Proving the ground-state spin of a ring of 7 sites with bonds to first and second neighbours as the repulsion varies

The seven sites have one orbital each, and the 14 bonds are 1–2–…–7, 1–3, 1–6, 1–7, 2–4, 2–7, 3–5, 4–6 and 5–7. The Hamiltonian is H = −t Σ hᵢⱼ + U Σ nᵢ↑nᵢ↓, where hᵢⱼ = Σσ (c†ᵢσ cⱼσ + h.c.) hops along a bond. Here t = 1, so energies are in units of t.

E(S) is the finite model's lowest energy with eight electrons and total spin S. Which spin is lowest at each point of 12 ≤ U ≤ 24?

Lower bounds are rounded down (after a tiny safety margin that can shift even round values), intervals where the spin is proved are rounded inwards, and those that contain a crossing outwards. Percentages come from the printed intervals.

The one-electron levels are −4, −0.802 (twice), 0.555 (twice) and 2.247 (twice), so eight free electrons leave an open shell, with two in the two orbitals at 0.555. Values on a grid prove nothing in between, but each E is a minimum of functions linear in U, and so is concave. It therefore lies above the chord through any two lower bounds, between their points, and below the straight line ⟨H(U)⟩ of any one trial state, whose slope is that state's number of doubly occupied sites. The lower bounds below come from verified Cholesky factorizations (the numbers of multiplets are 588 for S = 1 and seven for S = 3; 0.4 s in all), and the lines from the lowest state at each point, rounded upwards.

U | E(1) ≥ | line above E(1) | E(3) ≥ | line above E(3) | other spins ≥
12 | 7.5176 | −5.6997 + 1.1015U | 7.9999 | −3.9999 + 1.0001U | 7.6844
16 | 11.8204 | −5.0807 + 1.0564U | 11.9999 | −3.9999 + 1.0001U | 11.9251
20 | 15.9994 | −4.7112 + 1.0356U | 15.9999 | −3.9999 + 1.0001U | 16.0067
24 | 20.1171 | −4.4678 + 1.0244U | 19.9999 | −3.9999 + 1.0001U | 20.0614

The lines above E(1) from U = 12 and 16 meet at U ≈ 13.725055, at a height of 9.4184. The nearest rival chord, under the other spins, is at 9.5133 there and clears both ends too, so S = 1 on that whole interval. Between U = 24 and 20, the chord under E(1) minus the line −3.9999 + 1.0001U above E(3) goes from 0.1146 to −0.0027, which gives S = 3 from 24 down to 20.10. The points were chosen one at a time, each near the middle of a long stretch that was still open. Using every interval's chords and the lines from its two ends, they decide this much:

point added | proved | share of the range left open
12 and 24 | S = 1 on (12, 14.37); S = 3 on (22.12, 24) | 65%
20 | S = 1 on (12, 14.71) and (18.75, 19.97); S = 3 on (20.1, 24) | 35%
16 | S = 1 on (12, 19.97); S = 3 on (20.1, 24) | 1.1%

The triplet and the septet cross somewhere in 19.97 ≤ U ≤ 20.10. At U = 20 their lines' slopes are 1.0356 and 1.0001, so raising U favours the septet.